Choosing N-representability conditions beyond P, Q and G: 7 electrons in 6 orbitals of nitrogen difluoride with its F1–N–F3 angle at 105°

Nitrogen difluoride (F₂N, SMILES F[N]F, with its heavy atoms numbered from the left), with its F1–N–F3 angle set to 105°. Bond lengths in Å: F1–N, N–F3 1.33. We keep 7 electrons in 6 atom-centred combinations of ROHF/6-31G* orbitals of the doublet, and freeze the other 18. They are 1 = sp(F1→N), 2 = sp(N→F1), 3 = sp(N→F3), 4 = sp(F3→N), 5 = p(F3), 6 = p(N).

H = Σ h_pq E_pq + ½ Σ (pq|rs)(E_pq E_rs − δ_qr E_ps), where E_pq = a_p†a_q + b_p†b_q, and a and b annihilate up and down electrons. Our bounds are for this finite model, defined by these rounded integrals, with h_pq = h_qp, (pq|rs) = (qp|rs) = (rs|pq) and all others zero. All energies are in millihartree.
h11 = −3422, h22 = −3706, h33 = −3864, h44 = −4520, h55 = −3961, h66 = −3407, h12 = −527, h13 = −54, h14 = −24, h23 = −213, h24 = −26, h34 = −529, h56 = −102
(11|11) = 1131, (11|22) = 557, (11|33) = 427, (11|44) = 300, (11|55) = 268, (11|66) = 446, (22|22) = 884, (22|33) = 741, (22|44) = 427, (22|55) = 362, (22|66) = 698, (33|33) = 884, (33|44) = 557, (33|55) = 444, (33|66) = 699, (44|44) = 1131, (44|55) = 885, (44|66) = 415, (55|55) = 919, (55|66) = 356, (66|66) = 723
(12|12) = 18, (13|13) = 2, (14|14) = 1, (16|16) = 4, (23|23) = 64, (24|24) = 2, (25|25) = 1, (26|26) = 52, (34|34) = 18, (35|35) = 4, (36|36) = 56, (45|45) = 75, (46|46) = 2, (56|56) = 3
(11|12) = 19, (11|13) = −13, (11|14) = 1, (11|23) = 25, (11|24) = 3, (11|34) = −2, (11|56) = −5, (22|12) = 33, (22|13) = 3, (22|14) = −1, (22|23) = 27, (22|24) = 5, (22|34) = 2, (22|56) = −6, (33|12) = 2, (33|13) = 5, (33|14) = −1, (33|23) = 27, (33|24) = 3, (33|34) = 33, (33|56) = 5, (44|12) = −2, (44|13) = 3, (44|14) = 1, (44|23) = 25, (44|24) = −13, (44|34) = 19, (44|56) = 4, (55|12) = −2, (55|13) = 3, (55|14) = 1, (55|23) = 18, (55|24) = −12, (55|56) = −3, (66|12) = 4, (66|13) = 3, (66|14) = −1, (66|23) = 6, (66|24) = 4, (66|34) = 7, (66|56) = −4
(12|23) = 7, (13|23) = −3, (14|23) = 1, (16|26) = −2, (23|24) = −3, (23|34) = 7, (23|56) = 3, (25|26) = −2, (25|45) = −1, (26|35) = 3, (26|36) = 15, (26|45) = 4, (34|56) = 5, (35|36) = 8, (35|45) = 4, (35|46) = 2, (36|45) = 14, (36|46) = 1, (45|46) = 4

How cheaply can we bound the energy E of the lowest doublet to within 0.7? The variational 2-RDM (two-electron reduced density matrix) lower bound, or bootstrap, is a semidefinite program. Its unknowns are the one- and two-body moments (expectation values), and it minimizes ⟨H⟩ under conditions that the true state meets. The moments that it finds, the minimizer, need not be those of any state. They can be taken real, and averaged over spin rotations and the changes of orbitals' signs that leave H unchanged. For an open shell, averaging over rotations makes the program smaller but the bound weaker. We start with the sum rules ⟨N⟩ = 7, ⟨E_pq N⟩ = 7⟨E_pq⟩ and ⟨S²⟩ = ¾, and with ⟨O†O⟩ ≥ 0 for every O that removes two electrons (the P condition), adds two (Q) or moves one (G). At each step we try further conditions, going on to larger ones, up to a limit, if none gains much. We shortlist them by their results, and from that list keep the cheapest that meets the target, or else the cheapest that gains at least two thirds as much as the best.

For orbital 1, say, α1 = a1†a1, β1 = b1†b1, α1′ = 1 − α1, S1 is its spin, and s1 projects on single occupation. A configuration lists the number of electrons in each orbital. The upper bound comes from a trial state, here the lowest doublet eigenvector, at −17909.73. Its main configurations, with their weights rounded down, are 111121 28.3%, 201121 18.5%, 110221 17.9%, 200221 10.2%, 112021 4.6%, 021121 4.4%. Numbers are computed in floating point unless they are called proved. Proved bounds are rounded outwards. Unproved energies and gains can be off by 1 in their last digit, as we round them so that they add up. Working uses the printed numbers, an expectation value given without working uses the unrounded moments, and a 0 may be a small number rounded.

Step 1. P, Q and G give −17915.19, which leaves a gap of 5.46. We show a few of the moments, rounded, in units of 10⁻⁴. We mostly pick ones that differ a lot from the trial state's, or that a test below depends on.
moment | meaning | trial state | minimizer
S1·S6 | spin correlation of sp(F1→N) and p(N) | −212 | −303
S2·S6 | spin correlation of sp(N→F1) and p(N) | 201 | 330
S3·S6 | spin correlation of sp(N→F3) and p(N) | 201 | 440
S4·S6 | spin correlation of sp(F3→N) and p(N) | −211 | −458
E65 | an electron from p(F3) to p(N) | 2599 | 2625
E32² | a pair from sp(N→F1) to sp(N→F3) | −5 | −79
E31E42 | electrons from sp(F1→N) to sp(N→F3) and from sp(N→F1) to sp(F3→N) | 77 | 172
Against the trial state, the minimizer changes the terms of H that move no electrons by −8.2. Among the others, it saves most on moving an electron from p(F3) to p(N) (−0.5), then a pair from sp(N→F1) to sp(N→F3) (−0.5), then an electron from sp(N→F1) to sp(N→F3) (−0.4).

Erdahl's T1 condition is ⟨O†O + OO†⟩ ≥ 0 for any sum O of products of three annihilators. The three-body terms cancel. T2 is like T1, but for products of a creator followed by two annihilators. The negative eigenvalues of the whole T1 matrix, over spin orbitals, add up to −756 in those units, with most weight on products of the orbitals 126 (13%), 346 (13%), 123 (6%) and 124 (5%). Those of T2 add up to −3250, led by 6†34 (4%), 3†36 (4%), 3†34 (4%) and 6†12 (3%).

To find the numbered tests, we scan thousands of simple inequalities at the minimizer, and pick a few that it breaks, favouring short ones with a large estimated gain. For contrast, we sometimes add one that it meets.

(1) This tests the amplitude for moving two electrons from sp(F1→N) and sp(N→F1) to sp(N→F3) and sp(F3→N) with the T2 operators u = a6†a3a4, v = a6†a1a2 and w = b6†a3b4, writing (u,v) for ⟨u†v + vu†⟩.
(u,u) = ⟨α3α4α6′ + α3′α4′α6⟩ = ⟨α6 + α3α4 − α3α6 − α4α6⟩ = 5392 + 24 − 2068 − 3326 = 22
(v,v) = ⟨α1α2α6′ + α1′α2′α6⟩ = ⟨α6 + α1α2 − α1α6 − α2α6⟩ = 5392 + 19 − 3309 − 2092 = 10
(w,w) = ⟨α3β4β6′ + α3′β4′β6⟩ = ⟨β6 + α3β4 − α3β6 − β4β6⟩ = 5392 + 2752 − 1775 − 3326 = 3043
(u,v) = ⟨a3†a4†a2a1⟩ = 13
(u,w) = ⟨a4†b6†b4a6⟩ = 305
(v,w) = 0
For O = 13u − 7v − w, (O,O) = 169(22) + 49(10) + 3043 − 182(13) − 26(305) + 14(0) = −3045, which is impossible. The trial state gives 1895.

Braces limit O to some orbitals. Three sets in braces give the orbitals for each of O's three factors. Doublet or quartet limits O to that spin. We can ask that a few orbitals have a positive reduced density matrix, with only the electron numbers and spins that the other orbitals can complete. Its higher moments are new unknowns, shared with any other condition on those orbitals.
A condition's cost is its number of Lagrange multipliers: one for an equation or inequality, and r(r + 1)/2 for each spin block with r rows, which makes 2034 for P, Q and G. Its least eigenvalue is that of its matrix at the current minimizer, in the moments' units, with a row for each distinct product of operators. Its gain is the rise in the bound when we add it and solve again. A density matrix has a row for each allowed state. Higher moments are chosen to make the least eigenvalue as large as possible, even where kept conditions share them.
To search for good orbitals for a type of condition, we estimate the gains of many choices, solve with up to three of the most promising, and list the best. Other candidates may just take the orbitals of a numbered test. In all we solve with 11 conditions, and list 7.
condition | cost | least eigenvalue | gain
(1) with any coefficients | 6 | −15 | 0.43
quartet T2 on {1,3,4} | 45 | −8.9 | 0.10
T2 on {6}†{1,3}{2,4} | 46 | −45 | 1.02
density matrix of {1,2,3} | 104 | −1.4 | 0.80
T1 on {1,3}{2,6}{4,6} | 126 | −47 | 1.19
quartet T1 | 210 | −13 | 0.24
density matrices of {1,2,3}, {1,2,6} and {3,4,6} | 312 | −5.4 | 1.90
We keep the density matrices of {1,2,3}, {1,2,6} and {3,4,6}, and the gap falls to 3.56.

Step 2. The unit is now 10⁻⁵.
moment | meaning | trial state | minimizer
S3·S4 | spin correlation of sp(N→F3) and sp(F3→N) | −40746 | −40970
S3·S6 | spin correlation of sp(N→F3) and p(N) | 2005 | 3196
S4·S6 | spin correlation of sp(F3→N) and p(N) | −2113 | −3464
E32 | an electron from sp(N→F1) to sp(N→F3) | 7036 | 7021
E65 | an electron from p(F3) to p(N) | 25994 | 26197

The negative eigenvalues of T1 add up to −5873, led by 346 (14%), 126 (13%), 134 (7%) and 234 (6%). Those of T2 add up to −26800, led by 6†34 (5%), 1†34 (4%), 4†12 (4%) and 3†36 (3%).

(2) This tests the amplitude for moving an electron from sp(F1→N) to sp(N→F3) with the T2 operators u = b6†a3a4 and v = b6†a1a4.
(u,u) = ⟨α3α4β6′ + α3′α4′β6⟩ = ⟨β6 + α3α4 − α3β6 − α4β6⟩ = 53951 + 254 − 18216 − 35925 = 64
(v,v) = ⟨α1α4β6′ + α1′α4′β6⟩ = ⟨β6 + α1α4 − α1β6 − α4β6⟩ = 53951 + 39864 − 34785 − 35925 = 23105
(u,v) = ⟨a3†a1α4 − a3†a1β6⟩ = 2425 − 556 = 1869
For O = 13u − v, (O,O) = 169(64) + 23105 − 26(1869) = −14673, which is impossible. The trial state gives 7245.

We solve with 16 conditions, and list 8.
condition | cost | least eigenvalue | gain
(2) with any coefficients | 3 | −87 | 0.13
T2 on {6}†{4}{1,3} | 13 | −87 | 0.13
density matrix of {2,3,4} | 104 | −5.9 | 1.03
T1 on {1,3}{2,6}{4,6} | 126 | −216 | 0.44
T1 on {2}{3,4,6}{1,3,4,6} | 141 | −272 | 0.42
quartet T1 | 210 | −114 | 0.32
T1 on {1,2,3,4} | 220 | −256 | 0.70
quartet T2 on {1,2,3,4} | 300 | −220 | 0.53
The last addition has raised the gain of quartet T1 from 0.24 to 0.32. We keep the density matrix of {2,3,4}, and the gap falls to 2.53.

Step 3. The unit is now 10⁻⁴.
moment | meaning | trial state | minimizer
S1·S3 | spin correlation of sp(F1→N) and sp(N→F3) | −64 | −123
S1·S4 | spin correlation of sp(F1→N) and sp(F3→N) | 35 | 88
S1·S6 | spin correlation of sp(F1→N) and p(N) | −212 | −186
E32 | an electron from sp(N→F1) to sp(N→F3) | 704 | 681
E62E36 | electrons from sp(N→F1) to p(N) and from p(N) to sp(N→F3) | −446 | −914

The negative eigenvalues of T1 add up to −541, led by 126 (15%), 346 (13%), 123 (7%) and 124 (6%). Those of T2 add up to −2367, led by 6†34 (4%), 6†12 (4%), 1†34 (4%) and 4†12 (4%).

(3) X = α1 + α2 + α3 + α4 − α5′ − β5′ − 1 takes integer values, so X(X − 1) ≥ 0.
⟨½X(X − 1)⟩ = ⟨1 − α1 − α2 − α3 − α4 + 2 α5′ + 2 β5′ + α1α2 + α1α3 + α1α4 − α1α5′ − α1β5′ + α2α3 + α2α4 − α2α5′ − α2β5′ + α3α4 − α3α5′ − α3β5′ − α4α5′ − α4β5′ + α5′β5′⟩ = 3, so it holds. The trial state gives 7.5.

(4) This tests the amplitude for moving an electron from sp(F1→N) to sp(N→F3) with the T2 operators u = a6†a1a2, v = a6†a2a3, w = b6†a1b2 and x = b6†a1b3.
(u,u) = ⟨α1α2α6′ + α1′α2′α6⟩ = ⟨α6 + α1α2 − α1α6 − α2α6⟩ = 24
(v,v) = ⟨α2α3α6′ + α2′α3′α6⟩ = ⟨α6 + α2α3 − α2α6 − α3α6⟩ = 2696
(w,w) = ⟨α1β2β6′ + α1′β2′β6⟩ = ⟨β6 + α1β2 − α1β6 − β2β6⟩ = 2661
(x,x) = ⟨α1β3β6′ + α1′β3′β6⟩ = ⟨β6 + α1β3 − α1β6 − β3β6⟩ = 2331
(u,v) = ⟨−a3†a1α2 + a3†a1α6⟩ = 224
(u,w) = ⟨a2†b6†b2a6⟩ = −124
(u,x) = ⟨a6†b3†b6a2⟩ = −172
(v,w) = 0
(v,x) = 0
(w,x) = ⟨b3†b2α1 − b3†b2β6⟩ = −59
For O = 16u − v + w + x, (O,O) = 256(24) + 2696 + 2661 + 2331 − 32(224) + 32(−124) + 32(−172) − 2(0) − 2(0) + 2(−59) = −2926, which is impossible. The trial state gives 2764.

T2′ extends T2 by letting each of its two squares add its own single annihilators, on any of the same orbitals, to O.
We solve with 23 conditions, and list 12.
condition | cost | least eigenvalue | gain
(4) with any coefficients | 10 | −13 | 0.17
T2 on {6}†{1,3}{2,3} | 34 | −27 | 0.26
T1 on {6}{1,2}{1,2,3} | 42 | −43 | 0.48
quartet T2 on {1,3,4} | 45 | −4.1 | 0.01
density matrix of {1,2,4} | 104 | −1.5 | 0.24
quartet T1 | 210 | −11 | 0.15
T1 on {1,2,3,4} | 220 | −24 | 0.42
density matrices of {1,2,4}, {1,2,5} and {1,3,4} | 312 | −1.5 | 0.38
T2′ on {6}†{1,2,3}{1,2,4} | 321 | −45 | 0.67
T1 on {1,2}{1,3,4,6}{2,3,4,6} | 573 | −46 | 0.90
T2′ on {1,2,4} | 606 | −16 | 0.10
T1 on {1,2,3,4,6} | 875 | −47 | 1.15
We keep T1 on {1,2}{1,3,4,6}{2,3,4,6}, and the gap falls to 1.63.

Step 4.
moment | meaning | trial state | minimizer
S1·S3 | spin correlation of sp(F1→N) and sp(N→F3) | −64 | −135
S1·S4 | spin correlation of sp(F1→N) and sp(F3→N) | 35 | 97
S2·S4 | spin correlation of sp(N→F1) and sp(F3→N) | −63 | −129
E32 | an electron from sp(N→F1) to sp(N→F3) | 704 | 698
E65 | an electron from p(F3) to p(N) | 2599 | 2635
Against the trial state, the minimizer changes the terms of H that move no electrons by −1.54. Among the others, it saves most on moving an electron from p(F3) to p(N) (−0.82), then an electron from sp(N→F1) to sp(N→F3) (−0.60).

The negative eigenvalues of T1 add up to −236, led by 346 (15%), 466 (9%), 366 (8%) and 234 (7%). Those of T2 add up to −1012, led by 6†34 (4%), 4†46 (3%), 1†34 (3%) and 3†36 (3%).

We solve with 19 conditions, and list 9.
condition | cost | least eigenvalue | gain
density matrix of {4,5,6} | 104 | −0.84 | 0.19
quartet T1 | 210 | −1.3 | 0.02
quartet T2 on {1,2,3,4} | 300 | −8.0 | 0.06
T1 on {1,2,3,4,6} | 875 | −16 | 0.25
T1 on {2,3,4,5,6} | 875 | −25 | 0.33
T1 on {1,3,4}{2,3,5,6}{2,3,5,6} | 1110 | −25 | 0.42
T2′ on {1,4,6}†{1,4,6}{2,3,5} | 2589 | −14 | 0.46
all of T1 | 2695 | −34 | 0.63
T2′ on {1,2,3,6} | 2928 | −7.9 | 0.48
We keep T1 on {1,3,4}{2,3,5,6}{2,3,5,6}, and the gap falls to 1.21.

Step 5.
moment | meaning | trial state | minimizer
S1·S3 | spin correlation of sp(F1→N) and sp(N→F3) | −64 | −120
S1·S4 | spin correlation of sp(F1→N) and sp(F3→N) | 35 | 86
S1·S5 | spin correlation of sp(F1→N) and p(F3) | −8 | 2
S4·S5 | spin correlation of sp(F3→N) and p(F3) | 5 | 10
E65 | an electron from p(F3) to p(N) | 2599 | 2625

The negative eigenvalues of T1 add up to −40, led by 126 (13%), 366 (11%), 344 (10%) and 466 (6%).

(5) While p(F3) holds one electron, the other orbitals have spin 0 or 1, to make ½ in all. Then S5·S = ½(S² + S5² − (S − S5)²) is ¾ or −¼. So S5·S ≤ ¾ s5.
⟨S5·S⟩ = ⟨¾ s5 + S1·S5 + S2·S5 + S3·S5 + S4·S5 + S5·S6⟩ = ¾(806) + 2 + 7 + (−11) + 10 + (−2) = 610.5
⟨¾ s5 − S5·S⟩ = ¾(806) − 610.5 = −6, which is impossible. The trial state gives 0.3.

We solve with 9 conditions, and list 6.
condition | cost | least eigenvalue | gain
(5) alone | 1 | – | 0.01
(5) for every choice of orbitals | 6 | – | 0.01
quartet T1 | 210 | −0.42 | 0.01
density matrix of {1,2,3,6} | 846 | −0.12 | 0.50
T1 on {1,2,3,4,6} | 875 | −2.3 | 0.03
all of T1 | 2695 | −5.0 | 0.21
We keep the density matrix of {1,2,3,6}, and the gap falls to 0.71.

Step 6.
moment | meaning | trial state | minimizer
S1·S3 | spin correlation of sp(F1→N) and sp(N→F3) | −64 | −90
S1·S4 | spin correlation of sp(F1→N) and sp(F3→N) | 35 | 59
S2·S4 | spin correlation of sp(N→F1) and sp(F3→N) | −63 | −88
E65 | an electron from p(F3) to p(N) | 2599 | 2618
E45² | a pair from p(F3) to sp(F3→N) | −79 | −98

The negative eigenvalues of T1 add up to −40, led by 346 (18%), 366 (10%), 126 (9%) and 266 (7%).

We solve with 6 conditions, and list 3.
condition | cost | least eigenvalue | gain
quartet T1 | 210 | 0.89 | 0.00
density matrix of {2,3,4,6} | 846 | −0.16 | 0.30
T1 on {1,2,3,4,6} | 875 | −2.6 | 0.02
We keep the density matrix of {2,3,4,6}, and the gap falls to 0.41.

These six additions cost 3791, and meet the target. Leaving out each addition in turn would lose 0.00, 0.00, 0.14, 0.07, 0.34 and 0.30. So T1 on {1,3,4}{2,3,5,6}{2,3,5,6}, the costliest that the target can spare, could now be dropped, which would save 1110 and leave a gap of 0.48. For comparison, P, Q and G would leave 1.76 with all of T1 at a cost of 2695, or 0.08 with all of T2′ at a cost of 30201.

For the member of the multiplet with Sz = S, which S₊ annihilates, instead of the average over rotations, P, Q and G alone would cost 5772 and leave an energy gap of 1.90.

For the conditions that we kept, the Lagrange multipliers write H as a constant plus terms with nonnegative expectation values (a sum-of-squares certificate, too long to print). Rounding them and the trial state, checking in exact arithmetic and rounding the result outwards proves −17910.14 ≤ E ≤ −17909.72.
Evaluating the certificate in the trial state shows where the remaining gap is, rounded so as to add up: 0.01 in P, 0.08 in Q, 0.17 in G, 0.08 in T1 on {1,2}{1,3,4,6}{2,3,4,6}, 0.03 in T1 on {1,3,4}{2,3,5,6}{2,3,5,6}, 0.02 in the density matrix of {1,2,3,6} and 0.02 in the density matrix of {2,3,4,6}. The other conditions have under 0.01 each.